Choosing operators to bound an ionization energy: 6 electrons in 5 orbitals of carbonyl fluoride with its C–F4 bond stretched to 3.05 Å

Carbonyl fluoride (CF₂O, SMILES O=C(F)F, with its heavy atoms numbered from the left), with its C–F4 bond stretched from 1.32 to 3.05 Å. Bond lengths in Å: O–C 1.16. We keep 6 electrons in 5 localized RHF/6-31G orbitals, and freeze the other 26. Filled in the mean field: 1 = σ(C–F4), 2 = sp(O), 3 = π(O–C). Empty: 4 = π*(O–C), 5 = σ*(O–C–F4).

Let a_p and b_p remove an up and a down electron from orbital p, and E_pq = a_p†a_q + b_p†b_q. Then H = Σ h_pq E_pq + ½ Σ (pq|rs) (E_pq E_rs − δ_qr E_ps) is defined by these rounded integrals, with h_pq = h_qp and (pq|rs) = (qp|rs) = (rs|pq). Any others are set to zero. That can drop small repulsion integrals, apart from their mean field, which we add to h. With that and the rounding, this H is only a model of the active space. Energies are in millihartree.
h11 = −1774, h22 = −3434, h33 = −2971, h44 = −2245, h55 = −2114, h12 = 21, h15 = 246, h25 = 19, h34 = −394
(11|11) = 554, (11|22) = 186, (11|33) = 220, (11|44) = 259, (11|55) = 403, (22|22) = 900, (22|33) = 626, (22|44) = 472, (22|55) = 337, (33|33) = 625, (33|44) = 528, (33|55) = 369, (44|44) = 560, (44|55) = 414, (55|55) = 448
(12|12) = 2, (13|13) = 5, (14|14) = 14, (15|15) = 201, (23|23) = 75, (24|24) = 46, (25|25) = 25, (34|34) = 156, (35|35) = 13, (45|45) = 30
(11|15) = 150, (11|25) = 11, (11|34) = −37, (22|12) = 2, (22|15) = −92, (22|25) = −24, (22|34) = 204, (33|12) = −4, (33|15) = −114, (33|25) = −6, (33|34) = 109, (44|12) = −6, (44|15) = −142, (44|25) = 2, (44|34) = −20, (55|12) = −4, (55|15) = −39, (55|25) = 9, (55|34) = −33
(12|15) = 6, (12|25) = −7, (12|34) = 2, (13|14) = −7, (13|23) = −2, (13|35) = −7, (13|45) = 9, (14|23) = −2, (14|24) = −7, (14|35) = 9, (14|45) = −20, (15|25) = −2, (15|34) = 25, (23|24) = 55, (24|35) = −3, (24|45) = 8, (25|34) = −12, (35|45) = −11

Let E₁ be the lowest energy of this finite-basis H for 6 electrons with total spin 0 (sector 1), and E₂ that for 5 electrons with total spin 1/2 (sector 2), in the same orbitals. To bound E₂ − E₁ we need both energies from both sides. ⟨H⟩ is linear in the moments γ_pq = ⟨E_pq⟩ and Γ(pq|rs) = ⟨E_pq E_rs⟩ − δ_qr γ_ps, the spin-free one- and two-electron reduced density matrices (RDMs). As H is real, we can take the state to be real, with γ_pq = γ_qp and Γ(pq|rs) = Γ(rs|pq) = Γ(qp|sr). Minimizing ⟨H⟩ over all values of the moments that meet a chosen set of necessary conditions is a semidefinite program, and gives a lower bound (the variational 2-RDM method, or bootstrap).

Our operators are the excitations E_pq, the triplet excitations M_pq = √6 b_p†a_q, the singlet pairs S_pq = b_q a_p + b_p a_q, the triplet pairs T_pq = √6 a_q a_p, the hole pairs S† and T†, and c_p = √2 a_p and c†. The square roots only clear fractions. Averaging a state over all directions of its spin leaves γ and Γ unchanged, so we always do so, for trial states too. Then γ and Γ determine the averages of our operators' products. Normal ordering gives
⟨E_pq†E_rs⟩ = δ_pr γ_qs + Γ(qp|rs)
⟨M_pq†M_rs⟩ = 3δ_pr γ_qs − Γ(qp|rs) − 2Γ(qs|rp)
⟨S_pq†S_rs⟩ = Γ(pr|qs) + Γ(ps|qr)

The N-representability conditions that we impose are:
- Sum rules, two for the number of electrons and one for the total spin: in sector 1, Σ γ_pp = 6, Σ_r Γ(pq|rr) = 5γ_pq and Σ_r Γ(pr|rq) = −γ_pq, and in sector 2, Σ γ_pp = 5, Σ_r Γ(pq|rr) = 4γ_pq and Σ Γ(pq|qp) = −4.
- Box bounds: 0 ≤ γ_pp ≤ 2, 0 ≤ Γ(pp|qq) ≤ 4, and any other γ is within ±1 and Γ within ±2.
- ⟨A†A⟩ ≥ 0 for each single operator A above.
- The square O†O has ⟨O†O⟩ ≥ 0 for every real combination O of the operators in a chosen basis, so that their moment matrix ⟨A†B⟩ is positive semidefinite. It has a block for each type of operator, and the constant 1 counts as type E. Complete blocks give the P (S, T), Q (S†, T†) and G (E, M) conditions.

This H is small enough to diagonalize, so we do that first. To make a trial state for each sector, we take the main kets of its exact lowest state, and optimize and round their amplitudes. Each trial state, which we don't normalize, gives an upper bound. In its kets, pq creates the singlet pair a_p†b_q† + a_q†b_p†, pp creates a_p†b_p†, and a lone p creates a_p†.
ψ₁ = 100|11 22 33⟩ − 66|22 33 55⟩ − 30|15 22 33⟩ − 16|11 22 44⟩ + 11|22 44 55⟩ − 5|14 22 35⟩ + 5|15 22 44⟩ + 4|22 34 55⟩ − 3|11 22 34⟩ − 2|11 33 44⟩ − 2|15 22 34⟩ + |33 44 55⟩
Its energy is U₁ ≈ −10473.871, and its correlation energy, counted from its first ket, is 159. The orbitals hold 1.35, 2.00, 1.94, 0.06 and 0.65 electrons.

ψ₂ = 100|22 33 1⟩ + 51|22 33 5⟩ − 19|22 44 1⟩ − 11|22 34 1⟩ − 10|22 44 5⟩ − 7|22 34 5⟩ + 5|25 33 1⟩ + 3|11 33 2⟩ − 3|33 44 1⟩ + 2|15 33 2⟩ − 2|33 44 5⟩ − 2|33 55 1⟩ + |25 34 1⟩
Its energy is U₂ ≈ −10021.374, and its correlation energy, counted from the determinant of its most occupied natural orbitals, is 38. The orbitals hold 0.79, 1.99, 1.91, 0.10 and 0.21 electrons. We also solve each sector with complete blocks beforehand, and use those bounds and the exact energies to decide when to stop.

Each sector's gap is its U minus its lower bound, a gain is a rise of that bound, and the window on E₂ − E₁ is the sum of the two gaps. We use one basis for both sectors. We start from 25 operators, and add 9 by a quick search in sector 1 that, after each solve, takes the candidate with the highest estimated gain per operator. That gives this basis:
Complete blocks: S†, T†
Block E: E15, E34, E43, E51
Block M: M14, M45, M54
Block S: S14, S45
The bounds are then −10502.80 and −10473.

At each step we look for single operators or groups of up to three that would rule out either sector's minimizer, and shortlist them by cheap estimates that use the trial states. We try each candidate by solving both sectors again, and keep the one that narrows the window most per operator. Those that we show or work through are picked afterwards: the winner, the best for each sector alone, and a sample that favours the better ones. We give each with the lowest eigenvalue that its block would have at each sector's minimizer. It can gain only where that is negative. Choices are made before rounding, and ties or very near ties are broken arbitrarily. Gains, losses and computed bounds follow from the rounded gaps, so a very small gain or loss shows as zero. Moments, matrix entries, weights and other diagnostics are each rounded from unrounded values, so they can disagree in the last digits, or show as zero when small. Numbers are computed in floating point unless they are called proved. Proved bounds are rounded outwards, and their differences come from the printed numbers. By the minimizer we mean the optimal moments, taken near their analytic centre if they aren't unique.

The dual solution is a certificate: it writes ⟨H⟩ as the bound plus nonnegative terms, such as weighted squares. A term's slack is its value in ψ, so the slacks add up to the gap and show where the bound, or ψ, falls short. In a tight certificate, an operator's square can therefore have a large weight only if the operator nearly annihilates ψ. A certificate's split into squares isn't unique, so squares that we quote in different places can come from different splits.

Step 1. The gaps are 28.93 and 452. We try 23 candidates, and show 10.
The minimizer in sector 2 has Γ(11|15) = −1.36 (0.00 in ψ₂; coefficient 300 in ⟨H⟩, counting every term with this moment), γ15 = −0.67 (0.40 in ψ₂; coefficient 492 in ⟨H⟩), γ11 = 0.49, γ55 = 0.71, Γ(11|11) = 0 and Γ(15|51) = 0.08. For O = E11 + 0.9 E15,
⟨O†O⟩ = [γ11 + Γ(11|11)] + 0.81[γ55 + Γ(15|51)] + 1.8[γ15 + Γ(11|15)] = 0.49 + 0.64 − 3.65 = −2.52, against 1.7 in ψ₂.
add | eigenvalue in sector 1 | in sector 2 | gain in sector 1 | in sector 2
E11 | −0.22 | −2.2 | 0.41 | 236
E22 | −0.087 | −0.75 | 2.01 | 63
E33 | −0.085 | −0.30 | 2.13 | 28
E44 | −0.020 | −1.0 | 0.22 | 122
E55 | −0.14 | −0.66 | 3.51 | 29
M35 | −0.016 | −0.42 | 0.04 | 1
M53 | −0.030 | −0.0033 | 0.59 | 0
S11, S15, S55 | −0.51 | −3.2 | 2.32 | 362
S11, S44, S55 | −0.38 | −1.6 | 2.47 | 119
S11, S55 | −0.18 | −1.4 | 0.32 | 100
We keep E11, which counts the electrons in σ(C–F4). The new certificate in sector 2 has E11 in the square of E15 + 0.85 E51 + 0.82 E11 + …, with weight 57, and its cross terms with E11 supply 173 of the coefficient 300 of Γ(11|15) in ⟨H⟩.

Step 2. The gaps are 28.52 and 216.3. We try 24 candidates, and show 9.
Sector 1. Terms with most slack, taking at most one from each block: the square of S33† − 0.97 S15† + 0.52 S55† + 0.47 S22† + … with weight 40 has 11; the square of M14 + 0.93 M54 − 0.04 M45 with weight 22 has 3.6; the square of T13† − 0.39 T14† − 0.38 T23† + 0.27 T35† + … with weight 9.0 has 2.6.
The minimizer in sector 2 has γ34 = −0.50 (−0.17 in ψ₂; coefficient −788 in ⟨H⟩), Γ(34|34) = −0.68 (−0.36 in ψ₂; coefficient 156 in ⟨H⟩), γ33 = 1.66, γ44 = 0.24 and Γ(34|43) = 0.04. For O = E34 + 0.5 E43 + 0.6,
⟨O†O⟩ = [γ44 + Γ(34|43)] + 0.25[γ33 + Γ(34|43)] + 0.36 + Γ(34|34) + 1.8γ34 = 0.28 + 0.43 + 0.36 − 0.68 − 0.90 = −0.51, against 0.29 in ψ₂.
add | eigenvalue 1 | eigenvalue 2 | gain 1 | gain 2
1 | −0.15 | −0.52 | 4.27 | 67.0
E22 | −0.18 | −0.70 | 4.32 | 56.3
E44 | −0.035 | −0.76 | 0.27 | 41.1
E55 | −0.20 | −0.079 | 6.24 | 2.6
M35 | −0.030 | −0.36 | 0.04 | 0.8
M41 | −0.0012 | −0.22 | 0.03 | 1.5
S13 | −0.029 | −0.15 | 1.13 | 1.2
S24 | −0.0051 | −0.11 | 0.11 | 1.6
T15, T34 | 0.010 | −0.88 | 0.00 | 0.2
We keep the constant.

Step 3. The gaps are 24.25 and 149.3. We try 26 candidates, and show 7.
The minimizer in sector 1 has Γ(34|44) = 0.15 (0.01 in ψ₁; coefficient −40 in ⟨H⟩), Γ(34|34) = −0.46 (−0.31 in ψ₁; coefficient 156 in ⟨H⟩), Γ(33|33) = 1.88, Γ(33|34) = −0.09, Γ(33|44) = 0.02, Γ(34|43) = 0.02 and Γ(44|44) = 0.04. For O = S44 − 0.7 S34 + 0.2 S33,
⟨O†O⟩ = 2Γ(44|44) + 0.49[Γ(33|44) + Γ(34|43)] + 0.08Γ(33|33) − 2.8Γ(34|44) + 0.8Γ(34|34) − 0.56Γ(33|34) = 0.08 + 0.02 + 0.15 − 0.42 − 0.37 + 0.05 = −0.49, against 0.017 in ψ₁.
add | eigenvalue 1 | eigenvalue 2 | gain 1 | gain 2
E21 | −0.0088 | −0.042 | 0.01 | 0.5
E44 | −0.11 | −0.64 | 3.54 | 35.5
E55 | −0.068 | −0.57 | 3.98 | 66.3
S11, S15, S55 | −0.13 | −1.3 | 2.33 | 71.2
S23 | −0.00069 | −0.030 | 0.03 | 1.0
S33, S34, S44 | −0.31 | −0.49 | 4.35 | 12.1
S34, S44 | −0.23 | −0.30 | 2.70 | 2.5
We keep E55, which counts the electrons in σ*(O–C–F4). The sum E11 + E55 counts the electrons in σ(C–F4) and σ*(O–C–F4) together, and that number fluctuates much less than its parts: its variance is 0.0050 in ψ₂, against 0.17 for E55 alone. The new certificate in sector 2 has E55 in the square of E11 + 0.71 E15 + 0.34 E55 − 0.09 E34 − 0.03 E43 − 1.28 + …, with weight 174, and its cross terms with E55 supply −14 of the coefficient −66 of Γ(34|55) in ⟨H⟩.

Step 4. The gaps are 20.27 and 83.0. We try 24 candidates, and show 7.
Sector 2. Slack in each block or other part of the certificate, leaving out any that rounds to zero: box bounds 1, single operators 7, E 10, M 7, S† 53, T† 5.
The minimizer in sector 2 has Γ(14|53) = 0.41 (0.00 in ψ₂; coefficient 18 in ⟨H⟩) and Γ(45|45) = −0.19 (0.00 in ψ₂; coefficient 30 in ⟨H⟩). For A = M31, B = M54 and C = M45,
⟨A†A⟩ = 3γ11 − 2Γ(11|33) − Γ(13|31) = 0.14
⟨A†B⟩ = −Γ(13|54) − 2Γ(14|53) = −0.28, ⟨B†B⟩ = 3γ44 − 2Γ(44|55) − Γ(45|54) = 0.34
⟨A†C⟩ = −Γ(13|45) − 2Γ(15|43) = 0.36, ⟨B†C⟩ = −3Γ(45|45) = 0.58, ⟨C†C⟩ = 3γ55 − 2Γ(44|55) − Γ(45|54) = 0.97
So O = A + 0.9B − 0.7C has ⟨O†O⟩ = −0.85, against 0.48 in ψ₂.
add | eigenvalue 1 | eigenvalue 2 | gain 1 | gain 2
E21 | −0.017 | −0.17 | 0.40 | 0.2
E22 | −0.0040 | −0.035 | 0.99 | 3.1
E44 | −0.037 | −0.38 | 2.83 | 22.0
M31 | −0.18 | −0.45 | 0.50 | 2.7
S13 | −0.017 | −0.39 | 0.30 | 5.6
S24 | −0.028 | −0.16 | 0.46 | 1.1
S35 | −0.0050 | −0.39 | 0.09 | 5.4
We keep E44, which counts the electrons in π*(O–C). The new certificate in sector 2 has E44 in the square of E34 − 0.63 E44 + 0.24 E43 + 0.2 E15 + …, with weight 92.

Step 5. The gaps are 17.44 and 61.0. We try 23 candidates, and show 7.
Sector 1. The off-diagonal moments that lower the minimizer's energy most, relative to ψ₁, are Γ(15|44) = 0.04 (−0.01 in ψ₁; coefficient −284 in ⟨H⟩), Γ(34|34) = −0.38 (−0.31 in ψ₁; coefficient 156 in ⟨H⟩) and Γ(14|54) = 0.16 (0.00 in ψ₁; coefficient −40 in ⟨H⟩).
The minimizer in sector 2 has Γ(14|14) = −0.63 (0.00 in ψ₂; coefficient 14 in ⟨H⟩), γ11 = 0.75, γ44 = 0.12, Γ(11|44) = 0.09 and Γ(14|41) = −0.09. For O = M14 − 0.6 M41,
⟨O†O⟩ = [3γ44 − 2Γ(11|44) − Γ(14|41)] + 0.36[3γ11 − 2Γ(11|44) − Γ(14|41)] + 3.6Γ(14|14) = 0.27 + 0.78 − 2.27 = −1.22, against 1.0 in ψ₂.
add | eigenvalue 1 | eigenvalue 2 | gain 1 | gain 2
E22 | −0.0016 | −0.0040 | 0.38 | 0.2
M13 | −0.0084 | −0.070 | 0.05 | 0.2
M31 | −0.20 | −0.15 | 0.58 | 0.5
M41 | −0.060 | −1.3 | 0.44 | 7.4
S11, S44 | 0 | −1.3 | 0.00 | 5.4
S11, S44, S55 | −0.28 | −1.3 | 3.18 | 10.1
S15, S44, S55 | −0.32 | −0.37 | 5.63 | 7.5
We keep M41, which moves an electron from σ(C–F4) to π*(O–C) and flips its spin. The operator M41 − 1.9 M45 takes an electron from the combination of orbitals φ1 − 1.9φ5 (where φ_p is orbital p), which holds only 0.004 electrons. So its square averages to only 0.058 in ψ₂, against 2.3 for M41 alone. The new certificate in sector 2 has M41 in the square of M54 − 0.86 M45 − 0.81 M14 + 0.52 M41, with weight 3.8, and its cross terms with M41 supply 10 of the coefficient 14 of Γ(14|14) in ⟨H⟩.

Step 6. The gaps are 17.00 and 53.6. We try 25 candidates, and show 10.
The minimizer in sector 2 has Γ(13|54) = −0.54 (0.00 in ψ₂; coefficient 18 in ⟨H⟩), γ44 = 0.12, γ55 = 0.32, Γ(11|44) = 0.10, Γ(14|41) = −0.10, Γ(14|53) = 0.21, Γ(33|55) = 0.45 and Γ(35|53) = −0.14. For O = M14 − M35,
⟨O†O⟩ = [3γ44 − 2Γ(11|44) − Γ(14|41)] + [3γ55 − 2Γ(33|55) − Γ(35|53)] + 2[2Γ(13|54) + Γ(14|53)] = 0.26 + 0.20 − 1.74 = −1.28, against 0.21 in ψ₂.
add | eigenvalue 1 | eigenvalue 2 | gain 1 | gain 2
E12 | −0.00042 | −0.012 | 0.04 | 0.4
E33 | −0.0037 | −0.014 | 0.40 | 0.4
E35, E54 | −0.062 | −0.15 | 0.38 | 2.3
E52 | −0.0053 | −0.011 | 0.46 | 1.4
M24 | −0.020 | −0.40 | 0.14 | 1.6
M34, M43, M51 | −0.053 | −0.37 | 0.96 | 3.5
M35 | −0.19 | −0.89 | 0.39 | 4.0
S11, S44, S55 | −0.22 | −0.71 | 2.74 | 4.6
S15, S44, S55 | −0.26 | −0.27 | 5.19 | 2.2
S23 | −0.0010 | −0.015 | 0.05 | 0.7
We keep M35, which moves an electron from σ*(O–C–F4) to π(O–C) and flips its spin. Since M35 puts an electron into the nearly full π(O–C), it nearly annihilates ψ₂, and its square averages to only 0.034 there. The new certificate in sector 2 has M35 in the square of M35 + 0.43 M54 − 0.33 M41 + 0.32 M45 + …, with weight 10, and its cross terms with M35 supply −6.2 of the coefficient −22 of Γ(35|54) in ⟨H⟩.

Step 7. The gaps are 16.61 and 49.6. We try 24 candidates, and show 7.
Sector 1. Slack by part: single operators 0.5, E 1.7, M 2.7, S 1.5, S† 9.2, T† 1.0.
Sector 1. Terms with most slack: the square of S15† − 0.9 S22† − 0.71 S33† − 0.69 S25† + … with weight 30 has 4.7; the square of M54 − 0.49 M14 − 0.26 M45 + 0.14 M35 + … with weight 8.3 has 2.7.
Sector 2. Terms with most slack: the square of S22† + S33† + 0.87 S25† − 0.82 S12† + … with weight 13 has 12; the square of E11 + 0.94 E15 + 0.71 E51 − 1.27 + … with weight 149 has 7; the square of T23† + 0.97 T24† + 0.14 T35† + 0.08 T45† + … with weight 43 has 3.8.
The minimizer in sector 2 has Γ(14|53) = −0.49 (0.00 in ψ₂; coefficient 18 in ⟨H⟩), γ11 = 0.77, γ44 = 0.13, Γ(11|33) = 1.43, Γ(13|31) = −0.63, Γ(13|54) = 0.16, Γ(44|55) = 0.13 and Γ(45|54) = −0.13. For O = M31 − 0.9 M54,
⟨O†O⟩ = [3γ11 − 2Γ(11|33) − Γ(13|31)] + 0.81[3γ44 − 2Γ(44|55) − Γ(45|54)] + 1.8[Γ(13|54) + 2Γ(14|53)] = 0.08 + 0.21 − 1.48 = −1.19, against 0.31 in ψ₂.
add | eigenvalue 1 | eigenvalue 2 | gain 1 | gain 2
E14, E35 | 0 | −0.43 | 0.00 | 2.6
E14, E35, E41 | 0 | −0.53 | 0.00 | 3.3
M31 | −0.042 | −0.80 | 0.24 | 8.2
M42 | −0.0034 | −0.014 | 0.03 | 0.2
S11, S44, S55 | −0.22 | −0.57 | 2.81 | 6.3
S15, S44 | −0.088 | −0.026 | 0.39 | 0.0
S15, S44, S55 | −0.26 | −0.19 | 4.96 | 2.6
We keep M31, which moves an electron from σ(C–F4) to π(O–C) and flips its spin. The operator M31 − 1.9 M35 takes an electron from the combination of orbitals φ1 − 1.9φ5, which holds only 0.004 electrons. So its square averages to only 0.0032 in ψ₂, against 0.11 for M31 alone. The new certificate in sector 2 has M31 in the square of M35 − 0.9 M31 + 0.35 M54 + 0.31 M45 + …, with weight 11, and its cross terms with M31 supply 15 of the coefficient 18 of Γ(14|53) in ⟨H⟩.

Step 8. The gaps are 16.37 and 41.4. We try 21 candidates, and show 10.
The minimizer in sector 2 has Γ(25|44) = 0.19 (0.00 in ψ₂; coefficient 4 in ⟨H⟩), γ44 = 0.13, γ55 = 0.27, Γ(25|52) = −0.19, Γ(25|55) = −0.08, Γ(44|44) = 0.03, Γ(44|55) = 0.12 and Γ(55|55) = 0.03. For O = E25 − 0.9 E44 + 0.4 E55,
⟨O†O⟩ = [γ55 + Γ(25|52)] + 0.81[γ44 + Γ(44|44)] + 0.16[γ55 + Γ(55|55)] − 1.8Γ(25|44) + 0.8Γ(25|55) − 0.72Γ(44|55) = 0.08 + 0.13 + 0.05 − 0.34 − 0.06 − 0.09 = −0.23, against 0.16 in ψ₂.
add | eigenvalue 1 | eigenvalue 2 | gain 1 | gain 2
E12 | −0.00048 | −0.0085 | 0.04 | 0.5
E21 | −0.014 | −0.050 | 0.23 | 0.3
E24, E45, E54 | −0.043 | −0.46 | 0.58 | 4.6
E25 | −0.024 | −0.22 | 0.69 | 2.7
E33 | −0.0037 | −0.027 | 0.41 | 1.8
E52 | −0.0054 | −0.023 | 0.47 | 2.0
M24 | −0.021 | −0.57 | 0.17 | 3.0
S15, S44, S55 | −0.24 | −0.21 | 4.72 | 1.4
S23 | −0.0010 | −0.028 | 0.05 | 1.3
S35 | −0.010 | −0.067 | 0.27 | 0.7
We keep E25, which moves an electron from σ*(O–C–F4) to sp(O). Since E25 puts an electron into the nearly full sp(O), it nearly annihilates ψ₂, and its square averages to only 0.0062 there. The new certificate in sector 2 has E25 in the square of E34 − 0.66 E55 − 0.65 E11 − 0.21 E25 + 0.87 + …, with weight 82, and its cross terms with E25 supply all of the coefficient 22 of Γ(11|25) in ⟨H⟩.

Step 9. The gaps are 15.68 and 38.7. We try 21 candidates, and show 10.
Sector 2. Slack by part: single operators 0.9, E 12.9, M 4.0, S 0.2, S† 18.0, T† 2.7.
The minimizer in sector 2 has Γ(24|54) = −0.16 (0.00 in ψ₂; coefficient 16 in ⟨H⟩) and Γ(14|24) = 0.19 (0.00 in ψ₂; coefficient −14 in ⟨H⟩). For A = M24, B = M45 and C = M41,
⟨A†A⟩ = 3γ44 − 2Γ(22|44) − Γ(24|42) = 0
⟨A†B⟩ = −3Γ(24|54) = 0.48, ⟨B†B⟩ = 3γ55 − 2Γ(44|55) − Γ(45|54) = 0.76
⟨A†C⟩ = −3Γ(14|24) = −0.56, ⟨B†C⟩ = 3γ15 − Γ(14|45) − 2Γ(15|44) = 0.80, ⟨C†C⟩ = 3γ11 − 2Γ(11|44) − Γ(14|41) = 2.19
So O = A − 0.6B + 0.4C has ⟨O†O⟩ = −0.78, against 0.022 in ψ₂.
add | eigenvalue 1 | eigenvalue 2 | gain 1 | gain 2
E21 | −0.014 | −0.18 | 0.11 | 2.4
E24, E45, E54 | −0.026 | −0.33 | 0.24 | 3.8
E33 | −0.0036 | −0.035 | 0.40 | 3.9
E52 | −0.0010 | −0.0063 | 0.13 | 0.8
M13 | −0.0018 | −0.034 | 0.02 | 0.3
M23, M24, M42 | −0.046 | −0.66 | 1.02 | 6.6
M24 | −0.028 | −0.66 | 0.29 | 5.5
S11, S44, S55 | −0.22 | −0.80 | 2.57 | 6.8
S15, S44, S55 | −0.24 | −0.21 | 4.69 | 1.7
S35 | −0.010 | −0.087 | 0.30 | 1.1
We keep M24, which moves an electron from π*(O–C) to sp(O) and flips its spin. The new certificate in sector 2 has M24 in the square of M24 − 0.43 M54 − 0.39 M35 + 0.25 M31 + …, with weight 17, and its cross terms with M24 supply 15 of the coefficient 16 of Γ(24|45) in ⟨H⟩.

Step 10. The gaps are 15.39 and 33.2. We try 22 candidates, and show 7.
The minimizer in sector 2 has Γ(12|51) = −0.23 (−0.05 in ψ₂; coefficient 12 in ⟨H⟩) and Γ(15|15) = −0.27 (0.00 in ψ₂; coefficient 201 in ⟨H⟩). For A = E21, B = E51, C = E55 and D = E15,
⟨A†A⟩ = γ11 + Γ(12|21) = 0.05
⟨A†B⟩ = Γ(12|51) = −0.23, ⟨B†B⟩ = γ11 + Γ(15|51) = 0.79
⟨A†C⟩ = Γ(12|55) = 0.06, ⟨B†C⟩ = γ15 + Γ(15|55) = 0.31, ⟨C†C⟩ = γ55 + Γ(55|55) = 0.31
⟨A†D⟩ = Γ(12|15) = −0.04, ⟨B†D⟩ = Γ(15|15) = −0.27, ⟨C†D⟩ = Γ(15|55) = 0.04, ⟨D†D⟩ = γ55 + Γ(15|51) = 0.30
So O = A + 0.6B − 0.6C + 0.5D has ⟨O†O⟩ = −0.28, against 0.086 in ψ₂.
add | eigenvalue 1 | eigenvalue 2 | gain 1 | gain 2
E21 | −0.0084 | −0.19 | 0.10 | 3.4
E22 | −0.0012 | −0.016 | 0.28 | 2.0
E52 | −0.0013 | −0.0051 | 0.16 | 0.6
M34, M43, M51 | −0.053 | −0.29 | 0.96 | 3.4
S11, S55 | 0 | −0.51 | 0.00 | 6.0
S15, S44, S55 | −0.24 | −0.16 | 4.87 | 2.1
S24 | −0.0039 | −0.057 | 0.17 | 1.4
We keep E21, which moves an electron from σ(C–F4) to sp(O). The new certificate in sector 2 has E21 in the square of E34 − 0.66 E55 + 0.59 E15 − 0.41 E25 + 0.3 E21 + …, with weight 55, and its cross terms with E21 supply −14 of the coefficient −14 of Γ(12|25) in ⟨H⟩.

Step 11. The gaps are 15.29 and 29.79. We try 19 candidates, and show 8.
The minimizer in sector 2 has Γ(45|54) = −0.074 (−0.01 in ψ₂; coefficient 30 in ⟨H⟩), Γ(24|45) = −0.060 (0.00 in ψ₂; coefficient 16 in ⟨H⟩), Γ(22|44) = 0.22, Γ(24|42) = −0.10, Γ(25|44) = −0.002 and Γ(44|55) = 0.074. For O = S45 + 0.4 S24,
⟨O†O⟩ = [Γ(44|55) + Γ(45|54)] + 0.16[Γ(22|44) + Γ(24|42)] + 0.8[Γ(24|45) + Γ(25|44)] = 0.000 + 0.019 − 0.050 = −0.031, against 0.025 in ψ₂.
add | eigenvalue 1 | eigenvalue 2 | gain 1 | gain 2
M23 | −0.021 | −0.087 | 0.54 | 1.40
M53 | −0.012 | −0.042 | 0.23 | 0.69
S11, S44, S55 | −0.22 | −0.81 | 2.62 | 5.17
S11, S55 | 0 | −0.47 | 0.00 | 4.80
S13 | −0.014 | −0.19 | 0.33 | 1.56
S15, S44, S55 | −0.24 | −0.24 | 4.98 | 2.28
S24 | −0.0036 | −0.033 | 0.13 | 0.91
S35 | −0.0094 | −0.069 | 0.28 | 0.21
We keep S11, S44 and S55.

Step 12. The gaps are 12.67 and 24.62. We try 24 candidates, and show 7.
The minimizer in sector 1 has Γ(44|44) = 0.075 (0.052 in ψ₁) and Γ(45|54) = −0.08 (−0.02 in ψ₁; coefficient 30 in ⟨H⟩). For A = M44, B = M33 and C = M55,
⟨A†A⟩ = 3γ44 − 3Γ(44|44) = 0.006
⟨A†B⟩ = −Γ(33|44) − 2Γ(34|43) = −0.024, ⟨B†B⟩ = 3γ33 − 3Γ(33|33) = 0.005
⟨A†C⟩ = −Γ(44|55) − 2Γ(45|54) = 0.06, ⟨B†C⟩ = −Γ(33|55) − 2Γ(35|53) = 0.00, ⟨C†C⟩ = 3γ55 − 3Γ(55|55) = 0.30
So O = A + 0.8B − 0.2C has ⟨O†O⟩ = −0.041, against 0.050 in ψ₁.
add | eigenvalue 1 | eigenvalue 2 | gain 1 | gain 2
E22 | −0.0011 | −0.0021 | 0.36 | 0.63
M33, M44, M55 | −0.024 | −0.13 | 0.69 | 1.38
M34, M43 | −0.013 | −0.20 | 0.08 | 3.83
M53 | −0.0076 | −0.018 | 0.12 | 0.29
S15 | −0.15 | −0.29 | 2.53 | 8.19
S33 | −0.058 | −0.22 | 1.18 | 4.22
S34 | −0.014 | −0.15 | 0.19 | 2.10
We keep S15, which takes a singlet pair from σ(C–F4) and σ*(O–C–F4).

Step 13. The gaps are 10.14 and 16.43. We try 23 candidates, and show 9.
Sector 1. Terms with most slack: the square of S35† + 0.31 S13† + 0.15 S14† − 0.06 S23† + … with weight 54 has 1.9; the square of E34 + 0.2 E43 − 0.17 E44 + 0.36 + … with weight 215 has 1.1.
Sector 2. Slack by part: single operators 1.2, E 2.7, M 2.5, S 2.1, S† 7.1, T† 0.8.
Sector 2. Terms with most slack: the square of S35† − 0.86 S13† + 0.35 S23† − 0.19 S45† + … with weight 21 has 3.2; the square of M35 − 0.8 M31 − 0.72 M24 + 0.6 M54 + … with weight 9.1 has 2.0; the square of S15 − 0.9 S44 − 0.61 S55 − 0.41 S11 with weight 16 has 1.9.
The minimizer in sector 2 has Γ(34|34) = −0.43 (−0.36 in ψ₂; coefficient 156 in ⟨H⟩) and Γ(14|35) = −0.30 (0.04 in ψ₂; coefficient 18 in ⟨H⟩). For A = M34, B = M15 and C = M43,
⟨A†A⟩ = 3γ44 − 2Γ(33|44) − Γ(34|43) = 0.15
⟨A†B⟩ = −2Γ(13|45) − Γ(15|43) = −0.06, ⟨B†B⟩ = 3γ55 − 2Γ(11|55) − Γ(15|51) = 0.62
⟨A†C⟩ = −3Γ(34|34) = 1.29, ⟨B†C⟩ = −2Γ(14|35) − Γ(15|34) = 0.69, ⟨C†C⟩ = 3γ33 − 2Γ(33|44) − Γ(34|43) = 5.48
So O = A + 0.3B − 0.3C has ⟨O†O⟩ = −0.24, against 0.13 in ψ₂.
add | eigenvalue 1 | eigenvalue 2 | gain 1 | gain 2
E12 | −0.00090 | −0.0054 | 0.06 | 0.61
E22 | −0.0011 | −0.0021 | 0.47 | 0.45
E31, E35, E41 | 0 | −0.15 | 0.00 | 0.77
M15, M34, M43 | −0.020 | −0.20 | 0.16 | 2.82
M42 | −0.011 | −0.037 | 0.74 | 0.73
S12 | −0.00063 | −0.014 | 0.02 | 0.61
S25 | −0.00094 | −0.010 | 0.01 | 0.41
S33 | −0.064 | −0.18 | 1.27 | 5.06
S34 | −0.039 | −0.10 | 0.66 | 3.71
We keep S33, which takes a singlet pair from π(O–C). To see why S44 and S33 go together, note that S44|22 44 1⟩ = S33|22 33 1⟩. These kets have amplitudes −19 and 100 in ψ₂, so they cancel in S44 + 0.19 S33. Its square averages to 0.0046 in ψ₂, against 0.14 for S44 alone. The new certificate in sector 2 has S33 in the square of S44 − 0.58 S15 + 0.43 S55 + 0.22 S33 + …, with weight 27, and its cross terms with S33 supply 10 of the coefficient 13 of Γ(35|35) in ⟨H⟩.

Step 14. The gaps are 8.87 and 11.37. We try 24 candidates, and show 6.
Sector 1. Slack by part: single operators 0.9, E 1.2, M 0.5, S 0.2, S† 5.3, T† 0.8.
The minimizer in sector 2 has Γ(14|35) = −0.21 (0.04 in ψ₂; coefficient 18 in ⟨H⟩), Γ(45|54) = −0.07 (−0.01 in ψ₂; coefficient 30 in ⟨H⟩), Γ(11|33) = 1.59, Γ(13|31) = −0.81, Γ(15|34) = −0.09 and Γ(44|55) = 0.07. For O = S45 + 0.3 S13,
⟨O†O⟩ = [Γ(44|55) + Γ(45|54)] + 0.09[Γ(11|33) + Γ(13|31)] + 0.6[Γ(14|35) + Γ(15|34)] = 0.000 + 0.070 − 0.180 = −0.110, against 0.053 in ψ₂.
add | eigenvalue 1 | eigenvalue 2 | gain 1 | gain 2
E13, E35, E54 | −0.029 | −0.019 | 0.16 | 0.15
E22 | −0.0010 | −0.0026 | 0.36 | 0.65
M42 | −0.011 | −0.033 | 0.75 | 0.56
M53 | −0.0047 | −0.0065 | 0.04 | 0.12
S13 | −0.033 | −0.10 | 0.30 | 1.25
S35 | −0.0059 | −0.047 | 0.02 | 0.39
We keep S13, which takes a singlet pair from σ(C–F4) and π(O–C).

Step 15. The gaps are 8.57 and 10.12. We try 23 candidates, and show 10.
The minimizer in sector 2 has Γ(13|35) = −0.347 (−0.38 in ψ₂; coefficient −14 in ⟨H⟩), Γ(33|55) = 0.370 (0.401 in ψ₂), Γ(35|53) = −0.221 (−0.201 in ψ₂; coefficient 13 in ⟨H⟩), Γ(11|33) = 1.54, Γ(13|31) = −0.80 and Γ(15|33) = 0.750. For O = S35 − 0.5 S13,
⟨O†O⟩ = [Γ(33|55) + Γ(35|53)] + 0.25[Γ(11|33) + Γ(13|31)] − [Γ(13|35) + Γ(15|33)] = 0.149 + 0.185 − 0.403 = −0.069, against 0.0052 in ψ₂.
add | eigenvalue 1 | eigenvalue 2 | gain 1 | gain 2
E12 | −0.0013 | −0.0039 | 0.09 | 0.42
E33 | −0.0033 | −0.0069 | 0.37 | 0.52
M21, M25, M44 | −0.0090 | −0.21 | 0.04 | 1.40
M23, M32 | −0.014 | −0.029 | 0.59 | 0.86
M34, M44 | −0.0088 | −0.072 | 0.08 | 1.11
M42 | −0.010 | −0.033 | 0.73 | 0.59
S22 | −0.0049 | −0.022 | 0.11 | 0.78
S24 | −0.00030 | −0.056 | 0.01 | 1.21
S34 | −0.014 | −0.066 | 0.17 | 1.27
S35 | −0.013 | −0.10 | 0.25 | 2.80
We keep S35, which takes a singlet pair from π(O–C) and σ*(O–C–F4). The operator S35 − 0.5 S13 takes an electron from the combination of orbitals φ5 − 0.5φ1, which holds only 0.004 electrons. So its square averages to only 0.0052 in ψ₂, against 0.20 for S35 alone. The new certificate in sector 2 has S35 in the square of S35 − 0.54 S13 − 0.37 S45 + 0.31 S14, with weight 26, and its cross terms with S35 supply −19 of the coefficient −22 of Γ(35|54) in ⟨H⟩.

Step 16. The gaps are 8.32 and 7.32. We try 23 candidates, and show 4.
The minimizer in sector 1 has Γ(22|44) = 0.139 (0.117 in ψ₁). For A = M24, B = M42 and C = M45,
⟨A†A⟩ = 3γ44 − 2Γ(22|44) − Γ(24|42) = 0.0058
⟨A†B⟩ = −3Γ(24|24) = 0.23, ⟨B†B⟩ = 3γ22 − 2Γ(22|44) − Γ(24|42) = 5.78
⟨A†C⟩ = −3Γ(24|54) = 0.07, ⟨B†C⟩ = 3γ25 − Γ(24|45) − 2Γ(25|44) = 0.00, ⟨C†C⟩ = 3γ55 − 2Γ(44|55) − Γ(45|54) = 1.83
So O = A − 0.04B − 0.04C has ⟨O†O⟩ = −0.0060, against 0.0065 in ψ₁.
add | eigenvalue 1 | eigenvalue 2 | gain 1 | gain 2
M25, M44 | 0 | −0.12 | 0.00 | 0.48
M34, M43, M51 | −0.041 | −0.037 | 0.65 | 0.61
M42 | −0.0092 | −0.037 | 0.68 | 0.69
S34 | −0.015 | −0.048 | 0.28 | 1.04
We keep M42, which moves an electron from sp(O) to π*(O–C) and flips its spin. Note that M24|33 44 1⟩ = −M42|22 33 1⟩. These kets have amplitudes −3 and 100 in ψ₂, so they cancel in M24 − 0.03 M42. Its square averages to 0.00062 in ψ₂, against 0.0062 for M24 alone. The new certificate in sector 2 has M42 in the square of M24 − 0.28 M54 − 0.2 M35 − 0.06 M42 + …, with weight 31, and its cross terms with M42 supply 11 of the coefficient 46 of Γ(24|24) in ⟨H⟩.

Step 17. The gaps are 7.64 and 6.63. We try 22 candidates, and show 8.
Sector 2. Terms with most slack: the square of M24 − 0.84 M35 + 0.58 M31 − 0.56 M54 + … with weight 10 has 1.4; the square of S22† + 0.25 S33† + 0.24 S34† + 0.08 S44† + … with weight 135 has 1.0.
Sector 2. Off the diagonal, the energy is lowered most by γ15 = 0.394 (0.404 in ψ₂; coefficient 492 in ⟨H⟩), Γ(22|34) = −0.355 (−0.349 in ψ₂; coefficient 408 in ⟨H⟩), Γ(15|51) = −0.016 (−0.003 in ψ₂; coefficient 201 in ⟨H⟩) and Γ(24|24) = −0.11 (−0.06 in ψ₂; coefficient 46 in ⟨H⟩).
The minimizer in sector 2 has Γ(34|44) = 0.053 (0.041 in ψ₂; coefficient −40 in ⟨H⟩), γ44 = 0.091 (0.096 in ψ₂), Γ(33|44) = 0.04, Γ(34|43) = 0.04 and Γ(44|44) = 0.070. For O = M44 + 0.7 M34,
⟨O†O⟩ = [3γ44 − 3Γ(44|44)] + 0.49[3γ44 − 2Γ(33|44) − Γ(34|43)] − 4.2Γ(34|44) = 0.063 + 0.075 − 0.223 = −0.085, against 0.0032 in ψ₂.
add | eigenvalue 1 | eigenvalue 2 | gain 1 | gain 2
M25, M34, M44 | 0 | −0.13 | 0.00 | 1.16
M34, M43, M51 | −0.042 | −0.050 | 0.72 | 1.04
M34, M44 | 0 | −0.055 | 0.00 | 1.08
M53 | −0.00066 | −0.0019 | 0.03 | 0.03
S12 | −0.00090 | −0.013 | 0.02 | 0.49
S23 | −0.00014 | −0.011 | 0.01 | 0.24
S25 | −0.00044 | −0.011 | 0.01 | 0.35
S34 | −0.015 | −0.051 | 0.19 | 1.22
We keep S34, which takes a singlet pair from π(O–C) and π*(O–C).

Step 18. The gaps are 7.45 and 5.41. We try 21 candidates, and show 7.
The minimizer in sector 1 has Γ(14|35) = −0.22 (−0.09 in ψ₁; coefficient 18 in ⟨H⟩) and Γ(34|34) = −0.35 (−0.31 in ψ₁; coefficient 156 in ⟨H⟩). For A = M34, B = M43 and C = M51,
⟨A†A⟩ = 3γ44 − 2Γ(33|44) − Γ(34|43) = 0.200
⟨A†B⟩ = −3Γ(34|34) = 1.06, ⟨B†B⟩ = 3γ33 − 2Γ(33|44) − Γ(34|43) = 5.77
⟨A†C⟩ = −2Γ(14|35) − Γ(15|34) = 0.47, ⟨B†C⟩ = −2Γ(13|45) − Γ(15|43) = 0.21, ⟨C†C⟩ = 3γ11 − 2Γ(11|55) − Γ(15|51) = 3.67
So O = A − 0.2B − 0.1C has ⟨O†O⟩ = −0.042, against 0.021 in ψ₁.
add | eigenvalue 1 | eigenvalue 2 | gain 1 | gain 2
E33 | −0.0011 | −0.0049 | 0.06 | 0.15
M32 | −0.000020 | −0.0011 | 0.00 | 0.04
M34, M43, M51 | −0.045 | −0.039 | 0.79 | 0.47
S12 | −0.0021 | −0.0093 | 0.02 | 0.44
S22 | −0.0017 | −0.012 | 0.07 | 0.45
S23 | −0.00015 | −0.0072 | 0.01 | 0.11
S24 | −0.00022 | −0.017 | 0.01 | 0.23
We keep S22, which takes a singlet pair from sp(O).

Step 19. The gaps are 7.38 and 4.96. We try 20 candidates, and show 7.
Sector 2. Terms with most slack: the square of S22† + 0.63 S33† + 0.31 S34† + 0.13 S44† + … with weight 84 has 0.8; the square of T24† + 0.61 T23† − 0.19 T35† − 0.1 T13† + … with weight 51 has 0.6.
The minimizer in sector 2 has Γ(12|51) = −0.10 (−0.05 in ψ₂; coefficient 12 in ⟨H⟩) and Γ(11|15) = −0.0016 (−0.0002 in ψ₂; coefficient 300 in ⟨H⟩). For A = S15, B = S11 and C = S12,
⟨A†A⟩ = Γ(11|55) + Γ(15|51) = 0.003
⟨A†B⟩ = 2Γ(11|15) = −0.0031, ⟨B†B⟩ = 2Γ(11|11) = 0.008
⟨A†C⟩ = Γ(11|25) + Γ(12|51) = −0.063, ⟨B†C⟩ = 2Γ(11|12) = −0.061, ⟨C†C⟩ = Γ(11|22) + Γ(12|21) = 0.81
So O = A + 0.7B + 0.1C has ⟨O†O⟩ = −0.010, against 0.0038 in ψ₂.
add | eigenvalue 1 | eigenvalue 2 | gain 1 | gain 2
E12 | −0.0016 | −0.0027 | 0.07 | 0.33
E13, E14, E54 | −0.028 | −0.011 | 0.09 | 0.03
E13, E54 | −0.019 | 0 | 0.04 | 0.00
M34, M43, M51 | −0.044 | −0.032 | 0.77 | 0.37
M34, M44 | 0 | −0.029 | 0.00 | 0.54
S12 | −0.0022 | −0.0089 | 0.04 | 0.43
S23 | −0.00016 | −0.0074 | 0.01 | 0.13
We keep S12, which takes a singlet pair from σ(C–F4) and sp(O). Note that S11|11 33 2⟩ = −2 S12|22 33 1⟩. These kets have amplitudes 3 and 100 in ψ₂, so they cancel in S11 + 0.06 S12. Its square averages to 0.00018 in ψ₂, against 0.0027 for S11 alone. The new certificate in sector 2 has S12 in the square of S15 + 0.67 S11 − 0.19 S44 + 0.05 S12 + …, with weight 84, and its cross terms with S12 supply 8.7 of the coefficient 12 of Γ(12|51) in ⟨H⟩.

With 21 operators added, the gaps are 7.34 and 4.53. We stop here to keep the program small. Complete blocks would leave 4.18 and 1.619. This is what each of the earlier choices is now worth:
operators | loss in sector 1 if removed | in sector 2
E11 | 0.55 | 12.21
1 | 0.55 | 19.23
E55 | 0.35 | 9.67
E44 | 1.58 | 5.93
M41 | 0.10 | 0.35
M35 | 0.04 | 0.01
M31 | 0.03 | 0.02
E25 | 0.98 | 5.99
M24 | 0.68 | 4.02
E21 | 0.04 | 1.59
S11, S44, S55 | 6.66 | 16.76
S15 | 2.21 | 7.54
S33 | 1.01 | 2.24
S13 | 0.42 | 3.52
S35 | 0.25 | 2.62
M42 | 0.45 | 0.64
S34 | 0.21 | 1.05
S22 | 0.09 | 0.44

The sum-of-squares certificate for the conditions that we chose, rounded to rational numbers and verified in exact arithmetic, proves E₁ ≥ −10481.22. These are some of its main squares:
weight | operator | slack
230 | E34 − 0.32 E11 − 0.29 E55 + 0.73 + … | 0.8
127 | S15† + 0.68 S11† + 0.14 S55† − 0.04 S25† + … | 0.2
52 | E11 + 0.87 E15 + 0.58 E51 − 1.46 + … | 0.1
12 | E15 + 0.67 E51 − 0.62 E55 + 0.62 + … | 0.04

The sum-of-squares certificate for the conditions that we chose, rounded to rational numbers and verified in exact arithmetic, proves E₂ ≥ −10025.91. These are some of its main squares:
weight | operator | slack
248 | E34 − 0.38 E11 − 0.35 E55 + 0.58 + … | 0.39
72 | E11 + 0.86 E15 + 0.5 E51 − 1.45 + … | 0.21
54 | S33† + 0.22 S34† + 0.16 S44† − 0.03 S15† + … | 0.33
29 | S15† + 0.99 S11† + 0.26 S55† − 0.07 S12† + … | 0.06

With the trial states, we have proved −10481.22 ≤ E₁ ≤ −10473.87 and −10025.91 ≤ E₂ ≤ −10021.37, and so 447.96 ≤ E₂ − E₁ ≤ 459.85. In particular, sector 1 is the lower. This holds for this rounded H, and is not a bound for the real molecule. Our earlier diagonalization gave E₂ − E₁ ≈ 452.59.